Stability against breakup of charges (+5, −1, −2, −2) of masses (1, 1, 1, 1)

Four point charges move in continuous three-dimensional space, with H = Σ pᵢ²/2mᵢ + Σᵢ<ⱼ qᵢqⱼ/rᵢⱼ and ħ = 1. Particles 1 to 4 have charges +5, −1, −2, −2 and masses 1, 1, 1, 1. E is the bottom of the spectrum, at zero total momentum, with identical particles symmetric in space. Labels such as 12 name groups of particles. Is there a bound state, and by how much?

All bounds are rounded outwards (lower ones down, upper ones up). Percentages come from the printed numbers and, except the first trial function's, are rounded down.

By the HVZ theorem the continuum starts at the lowest breakup into two fragments. A trial energy proves binding only against lower bounds on those. A fragment with no attraction counts as 0, and a pair with attraction −g/r and ν = 1/mᵢ + 1/mⱼ has −g²/(2ν). Triples are bounded below by a verified local energy (Barta) or by their pairs. Upper bounds come from Gaussians or from their own breakups. Rounded outwards:
12: g = 5, ν = 2, energy −6.25
13, 14: g = 10, ν = 2, energy −25
123, 124: [−28.191, −28.127], at least 12% below its pair 13
134: [−39.609, −39.534], at least 58% below its pair 13

The breakups, up to symmetry, are:
fragments | their charges | energy
134 + 2 | +1, −1 | [−39.609, −39.534]
123 + 4 | +2, −2 | [−28.191, −28.127]
13 + 24 | +3, −3 | −25
12 + 34 | +4, −4 | −6.25
234 + 1 | −5, +5 | 0
The lowest is 134 + 2. If the lowest breakup has oppositely charged fragments, their 1/r tail binds them. Here every breakup is of that type. So the system is bound whatever a trial function gives.

A first trial function is exp(−Σ aᵢⱼrᵢⱼ²), with a₁₂ = 0.085, a₁₃ = a₁₄ = 5.2 and the rest zero. Its kinetic energy is (3/2)Σaν ≈ (3/2)(0.085 × 2 + 2 × 5.2 × 2) ≈ 31.5. Each ⟨1/r⟩ is √(8/(πΩ)), where Ω is the pair's resistance in a network of conductances aᵢⱼ: Ω₁₂ = 11.76, Ω₁₃ = Ω₁₄ = 0.1923, Ω₂₃ = Ω₂₄ = 11.96, Ω₃₄ = 0.3846. The potential energy is −5 × 0.4653 − 20 × 3.639 + 4 × 0.4614 + 4 × 2.573 ≈ −63.0. The total, about −31.5, is 20% short of −39.609.

Sums of such Gaussians, symmetrized and with every aᵢⱼ locally optimized as a random search adds terms, under a growing cap on their widths, give in ball arithmetic the upper bounds U. Margins are relative, and rounded down.
Gaussians | U | margin below −39.609 | below −39.534 (no proof) | seconds
1 | −35.5 | −10.4% | −10.3% | 0.03
3 | −39.4 | −0.528% | −0.339% | 0.09
8 | −39.8 | 0.482% | 0.672% | 0.3
20 | −40.000 | 0.987% | 1.17% | 1.3
60 | −40.033 | 1.07% | 1.26% | 2.9
200 | −40.035 | 1.07% | 1.26% | 16

U first passes −39.609 with eight Gaussians. The system is bound, by at least 0.426. A separate splitting of H into triples gives E ≥ −40.46, so the binding energy is at most 0.926.

In the last trial state (⟨1/r⟩ is rounded so as to raise the energy, and ⟨r⟩ is uncertified):
pairs | qᵢqⱼ | ⟨1/r⟩ | ⟨r⟩ | ⟨r⟩ of the pair alone
12 | −5 | 1.0498 | 1.54 | 0.600
13, 14 | −10 | 4.5048 | 0.341 | 0.300
23, 24 | +2 | 0.96900 | 1.57 | –
34 | +4 | 2.8501 | 0.464 | –